Masses 1, 2 and 10 with charges 1, 2 and 3 in a 3D trap, at coupling 0.2

In the 3D continuum (ħ = 1), with no exchange symmetry imposed,
H = p₁²/2 + p₂²/4 + p₃²/20 + r₁²/2 + r₂² + 3r₃²/2 + 0.4/r₁₂ + 0.6/r₁₃ + 1.2/r₂₃.
Bound the lowest energy E.

Final and intermediate bounds are rounded outwards (lower ones down, upper ones up), with their coefficients rounded in the safe direction. Gaps come from the printed bounds.

1. No repulsion. Dropping the positive repulsion leaves independent oscillators, so E ≥ (3/2)(1 + 1 + √30/10) ≥ 3.821.

2. Tangents. By convexity in r², g/r ≥ 3g/(2d) − gr²/(2d³):
d = 1.7: 0.4/r₁₂ ≥ 0.3529 − 0.082r₁₂²/2
d = 1.5: 0.6/r₁₃ ≥ 0.6 − 0.178r₁₃²/2
d = 1.2: 1.2/r₂₃ ≥ 1.5 − 0.695r₂₃²/2
The potential is then at least 2.4529 + Σ Kᵢⱼrᵢ·rⱼ/2, with K = [0.74, 0.082, 0.178; 0.082, 1.223, 0.695; 0.178, 0.695, 2.127].

3. A sum of squares. For symmetric B and the mass matrix M, Σ ‖(∇ⱼ + (Br)ⱼ)ψ‖²/(2mⱼ) ≥ 0 says that the kinetic energy plus r·BM⁻¹Br/2 is at least (3/2)Σ Bᵢᵢ/mᵢ. B = [0.85, 0.05, 0.13; 0.05, 1.53, 0.57; 0.13, 0.57, 4.4] leaves
K − BM⁻¹B = [0.01456, −0.00616, −0.00395; −0.00616, 0.01756, 0.00165; −0.00395, 0.00165, 0.01165],
which is diagonally dominant, hence nonnegative. Dropping it, E ≥ 2.4529 + (3/2)(0.85 + 1.53/2 + 4.4/10) ≥ 5.535.

4. A Gaussian trial state. In exp(−r·Cr/20), ⟨pᵢ²⟩ = 0.15Cᵢᵢ, and each Cartesian component has the covariance 5C⁻¹. A component of rᵢⱼ has the variance σ² = 5(C⁻¹ᵢᵢ + C⁻¹ⱼⱼ − 2C⁻¹ᵢⱼ), and ⟨1/rᵢⱼ⟩ = √(2/π)/σ. Take C = [8, 1, 2; 1, 15, 6; 2, 6, 43], whose leading minors are 8, 119, 4793, with C⁻¹ = [609, −31, −24; −31, 340, −46; −24, −46, 119]/4793.
Kinetic energy: 0.075(8 + 15/2 + 43/10) = 1.485
Trap: (15/2)(609 + 2·340 + 3·119)/4793 ≤ 2.5757
Repulsion: √(1917.2/π)·(0.4/√1011 + 0.6/√776 + 1.2/√551) ≤ 2.1058
So E ≤ 1.485 + 2.5757 + 2.1058 ≤ 6.167.

Result: 5.535 ≤ E ≤ 6.167. The gap is 26.9% of the trial energy's rise above step 1, 2.346.

Second case. With no exchange symmetry imposed,
H = p₁²/2 + p₂²/4 + p₃²/20 + r₁²/2 + r₂² + 3r₃²/2 + 1/r₁₂ + 1.5/r₁₃ + 3/r₂₃.

1. No repulsion. As in the last case.

2. Tangents. By convexity in r², g/r ≥ 3g/(2d) − gr²/(2d³):
d = 2: 1/r₁₂ ≥ 0.75 − 0.125r₁₂²/2
d = 1.7: 1.5/r₁₃ ≥ 1.3235 − 0.306r₁₃²/2
d = 1.5: 3/r₂₃ ≥ 3 − 0.889r₂₃²/2
The potential is then at least 5.0735 + Σ Kᵢⱼrᵢ·rⱼ/2, with K = [0.569, 0.125, 0.306; 0.125, 0.986, 0.889; 0.306, 0.889, 1.805].

3. A sum of squares. B = [0.74, 0.07, 0.25; 0.07, 1.34, 0.83; 0.25, 0.83, 3.72] leaves
K − BM⁻¹B = [0.0127, 0.00555, −0.00105; 0.00555, 0.01441, 0.00664; −0.00105, 0.00664, 0.01421],
which is diagonally dominant, hence nonnegative. Dropping it, E ≥ 5.0735 + (3/2)(0.74 + 1.34/2 + 3.72/10) ≥ 7.746.

4. A Gaussian trial state. Take C = [7, 1, 3; 1, 13, 9; 3, 9, 35], whose leading minors are 7, 90, 2520, with C⁻¹ = [374, −8, −30; −8, 236, −60; −30, −60, 90]/2520.
Kinetic energy: 0.075(7 + 13/2 + 35/10) = 1.275
Trap: (15/2)(374 + 2·236 + 3·90)/2520 ≤ 3.3215
Repulsion: √(1008/π)·(1/√626 + 1.5/√524 + 3/√446) ≤ 4.4343
So E ≤ 1.275 + 3.3215 + 4.4343 ≤ 9.031.

Result: 7.746 ≤ E ≤ 9.031. The gap is 24.7% of the trial energy's rise above step 1, 5.21.

Third case. With no exchange symmetry imposed,
H = p₁²/2 + p₂²/4 + p₃²/20 + r₁²/2 + r₂² + 3r₃²/2 + 2/r₁₂ + 3/r₁₃ + 6/r₂₃.

1. No repulsion. Dropping the positive repulsion leaves independent oscillators, so E ≥ (3/2)(1 + 1 + √30/10) ≥ 3.82.

2. Tangents. By convexity in r², g/r ≥ 3g/(2d) − gr²/(2d³):
d = 2: 2/r₁₂ ≥ 1.5 − 0.25r₁₂²/2
d = 2: 3/r₁₃ ≥ 2.25 − 0.375r₁₃²/2
d = 1.84: 6/r₂₃ ≥ 4.891 − 0.964r₂₃²/2
The potential is then at least 8.641 + Σ Kᵢⱼrᵢ·rⱼ/2, with K = [0.375, 0.25, 0.375; 0.25, 0.786, 0.964; 0.375, 0.964, 1.661].

3. A sum of squares. B = [0.58, 0.19, 0.31; 0.19, 1.13, 1.02; 0.31, 1.02, 3.22] leaves
K − BM⁻¹B = [0.01094, 0.00083, −0.00152; 0.00083, 0.00741, 0.00036; −0.00152, 0.00036, 0.00786],
which is diagonally dominant, hence nonnegative. Dropping it, E ≥ 8.641 + (3/2)(0.58 + 1.13/2 + 3.22/10) ≥ 10.84.

4. A Gaussian trial state. Take C = [6, 2, 4; 2, 11, 11; 4, 11, 30], whose leading minors are 6, 62, 1134, with C⁻¹ = [209, −16, −22; −16, 164, −58; −22, −58, 62]/1134.
Kinetic energy: 0.075(6 + 11/2 + 30/10) ≤ 1.088
Trap: (15/2)(209 + 2·164 + 3·62)/1134 ≤ 4.782
Repulsion: √(453.6/π)·(2/√405 + 3/√315 + 6/√342) ≤ 7.124
So E ≤ 1.088 + 4.782 + 7.124 ≤ 13.00.

Result: 10.84 ≤ E ≤ 13.00. The gap is 23.5% of the trial energy's rise above step 1, 9.18.